Weighted clusters for the spin-1/2 XXZ model in a field on the kagome lattice with centred hexagons, J = (0.2, 1), Δ = 0.5, h = 0.6

Spins 1/2 sit on the infinite kagome lattice with centred hexagons. Its 2D cell has four sites (A1 to A3, B), and A2(0,1) is A2 shifted by (0,1) cells. Each cell's twelve bonds form two symmetry classes:
class 1, J₁ = 0.2: A1–A2, A1–A2(0,1), A1–A3, A1–A3(−1,1), A2–A3, A2–A3(−1,0) (making a connected net)
class 2, J₂ = 1: A1–B, A1–B(−1,0), A2–B(−1,0), A2–B(0,−1), A3–B, A3–B(0,−1) (spokes, making a connected net)
H = Σ J (SˣᵢSˣⱼ + SʸᵢSʸⱼ + Δ SᶻᵢSᶻⱼ) − h Σ Sᶻᵢ counts each bond once, with Δ = 0.5, h = 0.6 and ħ = 1. Bound the ground-state energy per site, e.

Bounds are rounded outwards (lower ones down, upper ones up), and the levels in the term-by-term sum down. Gaps and percentages come from the printed numbers.

Let t₁, t₂ be the means of ⟨SˣSˣ + SʸSʸ⟩ over each class, z₁, z₂ those of ⟨SᶻSᶻ⟩ over each class and m(A), m(B) those of ⟨Sᶻ⟩ over each letter's sites. Then e = 0.3 t₁ + 1.5 t₂ + 0.15 z₁ + 0.75 z₂ − 0.45 m(A) − 0.15 m(B). Let each bond take the field (3/14)|J| from an A site and 0.1 |J| from a B site. One bond splits by its total Sᶻ, with levels −0.125, 0.075, −1/56, 19/280 in class 1; −0.125 ± √(0.5² + (2/35)²), −9/280, 79/280 in class 2. Term by term, e ≥ −(3/2) × 0.125 − (3/2) × 0.6283 > −1.1300.

Any state bounds e from above. These repeat a unit along the given cell vectors, perhaps with commuting or disjoint gates on top, so that interval arithmetic can evaluate them on the infinite lattice.
optimized unit | repeated by | e ≤
four unentangled spins | (1,0) (0,1) | −0.3760
four spins with 12 commuting gates exp(−iθSᶻSᶻ), one a bond, in local axes | (1,0) (0,1) | −0.4571
one 16-site cluster | (2,0) (0,2) | −0.4401
one 12-site cluster joined by two 4-site gates | (1,1) (1,−2) | −0.4714

For Anderson's cluster bound, spread one cell's total couplings, 1.2 for t₁, 6 for t₂, 0.6 for z₁, 3 for z₂, −1.8 for m(A) and −0.6 for m(B), over the matching terms in a cluster, to make an operator W. Averaged over its symmetry copies, ⟨W⟩ = 4e in the ground state, so e ≥ λ/4 for its lowest eigenvalue λ. The weights can be tuned, and other terms added with weights that cancel over equivalent places, since neither changes that average. These are six of 50 clusters tried with tuned weights, each the best trade-off of bound and simplicity in its size range, except V, picked as a weaker contrast:
I, B with four of its six neighbours: B, A2(1,0), A3(0,1), A3, A2(0,1)
II, B with its six neighbours: B, A1, A3, A1(1,0), A2(1,0), A2(0,1), A3(0,1)
III, a triangle with four of its nine neighbours and two further sites: A1, A3, B, A2(1,0), A2(0,1), A1(1,0), A3(0,1), B(1,−1), B(−1,1)
IV, a class-2 bond with its eight neighbours and two further sites: A1, B, A1(1,0), B(−1,0), A3, A2(0,1), A2, A3(−1,1), A2(1,0), A3(0,1), B(0,−1), B(−1,1)
V, a class-1 triangle with its nine neighbours: A1, A2, A3, B, B(−1,0), B(0,−1), A1(0,−1), A2(1,0), A2(0,1), A3(−1,0), A1(1,−1), A3(−1,1)
VI, a triangle with its nine neighbours and two further sites: A1, A3, B, A2, A2(1,0), A2(0,1), A1(1,−1), A3(−1,1), B(−1,0), B(0,−1), A1(1,0), A3(0,1), B(1,−1), B(−1,1)

The table has certified lower bounds on e, with the number of free weights in brackets. The gap is from a row's best bound to the best trial state's energy, relative to that energy's magnitude, 0.4714.
cluster | sites | bonds by class | equal weights | tuned weights | added pair terms | added three-site terms | gap | seconds
I | 5 | 2+4 | −0.5599 | none free | none free | none free | 19% | <0.1
II | 7 | 6+6 | −0.5019 | none free | none free | none free | 6.5% | 0.3
III | 9 | 6+8 | −0.5793 | −0.4888 (8) | −0.4888 (12) | −0.4888 (37) | 3.7% | 1
IV | 12 | 10+13 | −0.5451 | −0.4862 (28) | −0.4843 (60) | not run | 2.7% | 13
V | 12 | 12+12 | −0.5486 | −0.5212 (7) | −0.5210 (9) | −0.5199 (40) | 10% | 6
VI | 14 | 12+16 | −0.5410 | −0.4849 (32) | −0.4817 (76) | not run | 2.2% | 71
On VI, tuned weights close 81% of the gap from −0.5410 and added pair terms 4.6%. The 9 sites of III beat the 12 of V by 0.0311.

Number the sites of III from 1 to 9. Each row's terms share its weight evenly.
for | terms | equal weight | mean in a ground state of that W | tuned weight
t₁ | 1–2, 6–7 | 0.4 | 0.064 | 0.89
t₁ | 1–5, 2–4, 4–6, 5–7 | 0.8 | 0.019 | 0.31
t₂ | 1–3, 2–3, 3–6, 3–7 | 3 | −0.211 | 3.1
t₂ | 3–4, 3–5 | 1.5 | −0.103 | 2.24
t₂ | 4–8, 5–9 | 1.5 | −0.479 | 0.66
z₁ | 1–2, 6–7 | 0.2 | 0.180 | 0.58
z₁ | 1–5, 2–4, 4–6, 5–7 | 0.4 | 0.034 | 0.02
z₂ | 1–3, 2–3, 3–6, 3–7 | 1.5 | −0.137 | 2.05
z₂ | 3–4, 3–5 | 0.75 | −0.041 | 0.8
z₂ | 4–8, 5–9 | 0.75 | −0.237 | 0.15
m(A) | 1, 2, 6, 7 | −1.2 | 0.430 | −0.46
m(A) | 4, 5 | −0.6 | 0.072 | −1.34
m(B) | 3 | −0.2 | −0.214 | −0.47
m(B) | 8, 9 | −0.4 | −0.075 | −0.13
Equal weights let t₂ be −0.479 on 4–8 but −0.103 on the equivalent 3–4. Tuning gives these two terms the weights 0.33 and 1.1, and both means become −0.202 in a mixture of the tuned W's lowest states. For total Sᶻ = 1/2, 3/2, 5/2, 7/2, 9/2, W's lowest levels are −1.9437, −1.9550, −1.9553, −1.9270, −0.3000, and no other sector goes below the least of them. With these rounded weights, interval Cholesky factorization proves W ≥ −1.9553, so e ≥ −0.4889. The table's −0.4888 comes from a separate certificate, with the weights tuned to seven decimals.

The best lower bound is the table's entry for VI with added pair terms, whose certificate isn't printed. So −0.4817 ≤ e ≤ −0.4714, which is 0.0954 to 0.1057 below the unentangled state's −0.3760. Diagonalizing 16 sites with periods (2,−2) (1,1) gives an uncertified −0.4829, which the lower bound rules out for the infinite lattice.
uncertified mean | optimum of cluster VI | best trial state | difference × coefficient in e
t₁ | 0.0692 | 0.0394 | −0.0089
t₂ | −0.1953 | −0.1714 | 0.0359
z₁ | 0.1500 | 0.1737 | 0.0036
z₂ | −0.1148 | −0.1364 | −0.0162
m(A) | 0.3882 | 0.4180 | −0.0134
m(B) | −0.1930 | −0.2541 | 0.0092
The last column adds up to 0.0102, which differs from cluster VI's gap of 0.0103 owing to rounding.

Retuning cluster IV, without added terms, at other values of h gives these bounds, beside some of its uncertified means:
h | e ≥ | m(A) | m(B)
0 | −0.3827 | 0.00 | 0.00
0.2 | −0.3975 | 0.22 | −0.10
0.4 | −0.4373 | 0.38 | −0.18
0.8 | −0.5359 | 0.40 | −0.19
1 | −0.5861 | 0.40 | −0.19
1.4 | −0.6888 | 0.40 | −0.15
Used as a trial state at another h, the original ground state has energy e + (−0.75 m(A) − 0.25 m(B))(h − 0.6), which can't be below that row's bound. Since e ≤ −0.4714, h = 1.4 gives 0.75 m(A) + 0.25 m(B) ≤ (−0.6888 + 0.4714)/(−0.8) ≤ 0.272 and h = 0.2 gives 0.75 m(A) + 0.25 m(B) ≥ (−0.3975 + 0.4714)/0.4 ≥ 0.184.